Confining the equilibrium size of ¹A₁ in two electrons on three charges 1/2 (isosceles triangle with apex angle 45°)

Two electrons move in the continuum around fixed point charges: X(1) and X(3) are each a distance R from X(2), at an angle of 45°. In atomic units Ĥ = h₁ + h₂ + 1/r₁₂ + C/R, with h = −∇²/2 − (1/2)/r_X(1) − (1/2)/r_X(2) − (1/2)/r_X(3). Here C/R is the centres' exact repulsion, so C is (1/4)/0.765 + 2·(1/4)/1 ≈ 0.827. The point group is C2v, with X(1) at (0, 0.38, −0.31)R, X(2) at (0, 0, 0.62)R and X(3) at (0, −0.38, −0.31)R. E(R) is the lowest level in ¹A₁ (totally symmetric). Where is its minimum, with the shape held fixed?

Bounds are rounded outwards (lower ones down, upper ones up), C is rounded down in the bound for small R, and each chord's constant term comes from its rounded slope. Gaps and percentages come from the printed numbers, and the gaps are rounded up.

At each size, h is replaced by certified lower bounds on its levels, and 1/r₁₂ by the smaller (Q r₁₂ Q)⁻¹ on a set Q of orbital pairs. That is Bazley's lower bound on E, and it also gives a ρ below the next level. A normalized ψ of K correlated Gaussians gives the upper bound λ, with residual r = (Ĥ − λ)ψ. For a shift c that makes Ĥ + c positive, (Ĥ − E)(Ĥ − ρ)/(Ĥ + c) ≥ 0. This weighted form of Temple's inequality puts E within the gap μ(ρ + c)/(ρ − λ) of λ, for a certified μ ≥ ⟨r|(Ĥ + c)⁻¹|r⟩, rounded up far enough to cover the rounding of λ. An uncertified scan with a small basis locates the well and guides the choice of sizes. At R = 2.1, where ρ = −0.308 and c = 1.657:

K | λ | weighted gap
8 | −0.4570 | 0.00508·1.349/0.1490 ≤ 0.0460
16 | −0.45902 | 0.00108·1.349/0.15102 ≤ 0.00965
32 | −0.45942 | 0.000164·1.349/0.15142 ≤ 0.00147
64 | −0.459487 | 1.90×10⁻⁵·1.349/0.151487 ≤ 0.000170
128 | −0.4594936 | 2.26×10⁻⁶·1.349/0.1514936 ≤ 0.0000202
256 | −0.45949436 | 2.59×10⁻⁷·1.349/0.15149436 ≤ 0.00000231

The well's lowest upper bound is U = −0.45949436, at R = 2.1. Other sizes, each with its own c, can do with fewer Gaussians where they lie well above that:

R | Bazley | ρ | K | λ | weighted gap | best lower bound L | seconds
0.9 | −0.2610 | −0.031 | 8 | −0.2434 | 0.00589·2.351/0.2124 ≤ 0.0652 | −0.2610 | 16
1.65 | −0.4584 | −0.277 | 32 | −0.44642 | 0.000158·1.533/0.16942 ≤ 0.00143 | −0.44785 | 15
1.98 | −0.4685 | −0.303 | 128 | −0.4587278 | 2.14×10⁻⁶·1.39/0.1557278 ≤ 0.0000192 | −0.4587470 | 26
2.072 | −0.4690 | −0.308 | 256 | −0.45944080 | 2.52×10⁻⁷·1.344/0.15144080 ≤ 0.00000224 | −0.45944304 | 78
2.095 | −0.4687 | −0.307 | 256 | −0.45948990 | 3.17×10⁻⁷·1.349/0.15248990 ≤ 0.00000281 | −0.45949271 | 78
2.1 | −0.4693 | −0.308 | 256 | −0.45949436 | 2.59×10⁻⁷·1.349/0.15149436 ≤ 0.00000231 | −0.45949667 | 84
2.12 | −0.4685 | −0.309 | 256 | −0.45949065 | 2.77×10⁻⁷·1.332/0.15049065 ≤ 0.00000246 | −0.45949311 | 77
2.14 | −0.4686 | −0.309 | 256 | −0.45945370 | 2.39×10⁻⁷·1.335/0.15045370 ≤ 0.00000213 | −0.45945583 | 81
2.22 | −0.4676 | −0.311 | 128 | −0.4590005 | 2.14×10⁻⁶·1.307/0.1480005 ≤ 0.0000189 | −0.4590194 | 30
2.55 | −0.4614 | −0.316 | 64 | −0.453317 | 2.18×10⁻⁵·1.21/0.137317 ≤ 0.000193 | −0.453510 | 21
4 | −0.4101 | −0.302 | 8 | −0.4038 | 0.00616·0.792/0.1018 ≤ 0.0480 | −0.4101 | 18
8.5 | −0.3126 | −0.277 | 8 | −0.3090 | 0.00536·0.606/0.0320 ≤ 0.1016 | −0.3126 | 19
18 | −0.2705 | −0.262 | 8 | −0.260 | no bound | −0.2705 | 15

Scaling lengths by R turns R²Ĥ into a kinetic energy plus R times a fixed potential, so R²E is concave and lies above its chords. Between sizes a and b, R²(E − U) is therefore at least its own chord less |U|(R − a)(b − R). Give each size with L > U the reach w = R√((L − U)/|U|), rounded down. By Cauchy–Schwarz, E stays above U between two sizes whose reaches add up to more than the step between them:

R | L − U | w | w + next w, against the step
0.9 | 0.19849436 | 0.591 | 0.853 > 0.75
1.65 | 0.01164436 | 0.262 | 0.3418 > 0.33
1.98 | 0.00074736 | 0.0798 | 0.1016 > 0.092
2.072 | 0.00005132 | 0.0218 | 0.02576 > 0.023
2.095 | 0.00000165 | 0.00396 | —
2.1 | −0.00000231 | no reach | —
2.12 | 0.00000125 | 0.00349 | 0.02299 > 0.02
2.14 | 0.00003853 | 0.0195 | 0.0908 > 0.08
2.22 | 0.00047496 | 0.0713 | 0.3623 > 0.33
2.55 | 0.00598436 | 0.291 | 1.601 > 1.45
4 | 0.04939436 | 1.31 | 6.11 > 4.5
8.5 | 0.14689436 | 4.8 | 16.3 > 9.5
18 | 0.18899436 | 11.5 | —

For small R, uniting the centres and dropping the electrons' repulsion (1s², charge 3/2) gives E ≥ −2.25 + 0.8266/R, which is at least −0.19 up to R = 0.4. Its reach there is 0.306, and 0.897 > 0.5 joins it to R = 0.9. For large R, the lowest level of h is above −0.1912 at R = 18 and never falls on stretching (Lieb and Simon), so from there on E ≥ −0.3824 > U. Over all R, then, E is lowest between R = 2.095 and 2.12 (±0.59%). The chords there, rounded down to R²E ≥ 2.02885542 − 1.93106464R and 2.04399918 − 1.93827595R, keep E above −0.4594967 and −0.4595053, so that minimum is in [−0.4595053, −0.45949436]. The minimum is between 0.20949436 and 0.2095053 below separated centres with one 1s electron on a charge 1/2 and one 1s electron on another charge 1/2 (−1/8 − 1/8 = −0.25), a depth known to ±0.0026%. Other ways of breaking up, or of changing shape, may lie lower. Bazley's bounds alone first exceed U at R = 1.65 and 4, going outwards.